A moment hierarchy for spins 1/2 and 2 on a tube of 5 stacked squares

Sites 1, 2, 3, 4, 17, 18, 19, 20 have spin s = 1/2; sites 5…16 have spin s = 2. H = Σ J Sᵢ·Sⱼ over 36 bonds:
J = 4 on 1–2, 1–4, 2–3, 3–4, 17–18, 17–20, 18–19, 19–20
J = 3 on 1–5, 2–6, 3–7, 4–8, 5–6, 5–8, 5–9, 6–7, 6–10, 7–8, 7–11, 8–12, 9–10, 9–12, 9–13, 10–11, 10–14, 11–12, 11–15, 12–16, 13–14, 13–16, 13–17, 14–15, 14–18, 15–16, 15–19, 16–20
It has 6.2×10¹⁰ states and 16 site symmetries. Enclose its ground-state energy E₀.

Bounds are rounded outwards (lower ones down, upper ones up). Gaps and percentages come from the printed bounds.

Luttinger–Tisza. As a matrix, J + diag(μ) ⪰ 0 for μ = 16.49 on {1,2,3,4,17,18,19,20}, 10.07 on {5,6,7,8,13,14,15,16} and 12.01 on {9,10,11,12}. Then H + ½Σ μSᵢ² is a sum of squares, and E₀ ≥ −½Σ μ s(s+1) = −½(8×16.49×0.75 + 8×10.07×6 + 4×12.01×6) ≥ −435.27. With s² instead, unentangled states have ⟨H⟩ ≥ −273.69.

Or split H into solvable pieces and their symmetry images, and add up the minima. S(A) sums the spins on the sites A:
  1.5 S₅·S(1,6,8,9) ≥ −1.5×2×(13/2 + 1) = −22.5 [8 images]
  1.5 S₉·S(5,10,12,13) ≥ −1.5×2×(8 + 1) = −27; likewise S₁₀·S(6,9,11,14), S₁₁·S(7,10,12,15) and S₁₂·S(8,9,11,16)
  1.5 S₁·S(2,4,5) ≥ −1.5×(1/2)×(3 + 1) = −3 [8 images]
  S(1,3)·S(2,4) ≥ −1×(1 + 1) = −2; likewise S(17,19)·S(18,20)
Pairs in several pieces get their full J: 2×1.5 + 1 = 4 on 1–2; 2×1.5 = 3 on 1–5, 5–6, 5–9, 9–10 (and pairs equivalent by symmetry). So E₀ ≥ −8×22.5 − 4×27 − 8×3 − 2×2 = −316. Luttinger–Tisza's optimum would make 1.5 S₉·S(5,10,12,13) ≈ −36.0, below its minimum.

From above, couple spins of sizes a and b to c (a ⊗ b → c), step by step. In a coupled state Sᵢ acts as gᵢS(A) (projection theorem), with g = 1 at first. Joining A to B adds the energy K times the product S(A)·S(B), where K = Σ J gᵢgⱼ over the bonds between them:
  Align S(1,3,6,8,9,17,19) to 8: g = 1/16 for s = 1/2 and 1/4 for s = 2.
  Align S(2,4,10,13,15,18,20) to 8: g = 1/16 for s = 1/2 and 1/4 for s = 2.
  Align S(7,12) to 4: g = 1/2.
  Align S(11,16) to 4: g = 1/2.
  S(1,3,6,8,9,17,19) with S₅, 8 ⊗ 2 → 6: product (42 − 72 − 6)/2 = −18, K = 3×(1/16) + 3×3×(1/4) = 2.4375, energy −43.875; g scales by (72 − 18)/42 = 9/7 and −2/7.
  S(1,3,5,6,8,9,17,19) with S(11,16), 6 ⊗ 4 → 10: product (110 − 42 − 20)/2 = 24, K = 0, energy 0; g scales by (42 + 24)/110 = 3/5 and 2/5.
  S(1,3,5,6,8,9,11,16,17,19) with S(7,12), 10 ⊗ 4 → 6: product (42 − 110 − 20)/2 = −44, K = 3×(27/560)×(1/2) + 4×3×(27/140)×(1/2) + 3×3×(1/5)×(1/2) = 477/224, energy −5247/56; g scales by (110 − 44)/42 = 11/7 and −4/7.
  S(1,3,5…9,11,12,16,17,19) with S₁₄, 6 ⊗ 2 → 8: product (72 − 42 − 6)/2 = 12, K = 0, energy 0; g scales by (42 + 12)/72 = 3/4 and 1/4.
  S(1,3,5…9,11,12,14,16,17,19) with S(2,4,10,13,15,18,20), 8 ⊗ 8 → 0: product (0 − 72 − 72)/2 = −72, K = 69/32, energy −155.25.
So E₀ ≤ −43.875 − 5247/56 − 155.25 = −8199/28, with S = 0.

Matrix-product states of spin 0 keeping 10, 30, 100 and 300 multiplets (18 s) certify E₀ ≤ −303.60, −304.62, −304.679 and −304.679. From below, minimize ⟨H⟩ over moments that obey ⟨O†O⟩ ≥ 0 for O in a growing span of operators, and two commutator conditions that any ground state meets. Quadratics are Sᵢ·Sⱼ, Sᵢ×Sⱼ and the symmetric traceless tensors SᵢᵃSⱼᵇ (also with i = j). Gaps are relative to the best trial energy, −304.679:
  the identity and the 20 spins, which is Luttinger–Tisza with the best μ (24 moments, <0.1 s): E₀ ≥ −434.92, gap 43%
  + quadratics on the 36 bonds (214 moments, 0.1 s): E₀ ≥ −307.67, gap 0.98%
  + quadratics on 90 pairs within distance 2 (746 moments, 0.6 s): E₀ ≥ −305.59, gap 0.30%
  + quadratics on all 190 pairs (1292 moments, 5 s): E₀ ≥ −305.32, gap 0.21%
  + ⟨[H, Sᵢ·Sⱼ×Sₖ]⟩ = 0 (1292 moments, 5 s): E₀ ≥ −305.30, gap 0.20%
  + ⟨[O†, [H, O]]⟩ ≥ 0 (1292 moments, 17 s): E₀ ≥ −305.11, gap 0.14%
  + Sᵢ(Sⱼ·Sₖ) and Sᵢ·Sⱼ×Sₖ on connected sites (5090 moments, 76 s): E₀ ≥ −304.738, gap 0.019%
So −15.2369 ≤ E₀/20 ≤ −15.2339. Entanglement gains at least −273.69 + 304.679 = 30.989, and the enclosure's width, 0.059, is 0.19% of that.

The quadratics gain 129.6 in reaching −305.32. That bound falls to −312.71 (6% of the gain lost) without Sᵢ·Sⱼ, falls to −350.48 (35% of the gain lost) without Sᵢ×Sⱼ and barely changes without the tensors.

Uncertified mean ⟨Sᵢ·Sⱼ⟩ in the last relaxation (trial state in brackets), for 80 of the 190 pairs:
  distance 1: −0.36 (−0.36) on 8 pairs like 1–2, −1.15 (−1.15) on 8 pairs like 1–5, −4.51 (−4.51) on 8 pairs like 5–6, −4.38 (−4.38) on 8 pairs like 5–9, −4.37 (−4.37) on 4 pairs like 9–10
  distance 2: 0.24 (0.24) on 4 pairs like 1–3, 0.94 (0.94) on 16 pairs like 1–6
  distance 3: −0.93 (−0.93) on 8 pairs like 1–7
  distance 4: 0.87 (0.87) on 8 pairs like 1–11
  distance 5: −0.85 (−0.85) on 8 pairs like 1–15
The pieces' gap of 3.7% arises as the trial state's unrounded correlations give 1.5 S₅·S(1,6,8,9) ≈ −21.82 against −22.5, 1.5 S₉·S(5,10,12,13) ≈ −26.24 against −27, 1.5 S₁·S(2,4,5) ≈ −2.79 against −3 and S(1,3)·S(2,4) ≈ −1.42 against −2.

With ⟨H⟩ at most the trial energy, quadratics and commutators certify that in any ground state ⟨Sᵢ·Sⱼ⟩, averaged over the 4 pairs like 9–10, is in [−4.41, −4.31], below the unentangled limit −4. Likewise S(S+1) ≤ 0.8, so the total spin is 0. As no loop is frustrated, Lieb–Mattis agrees.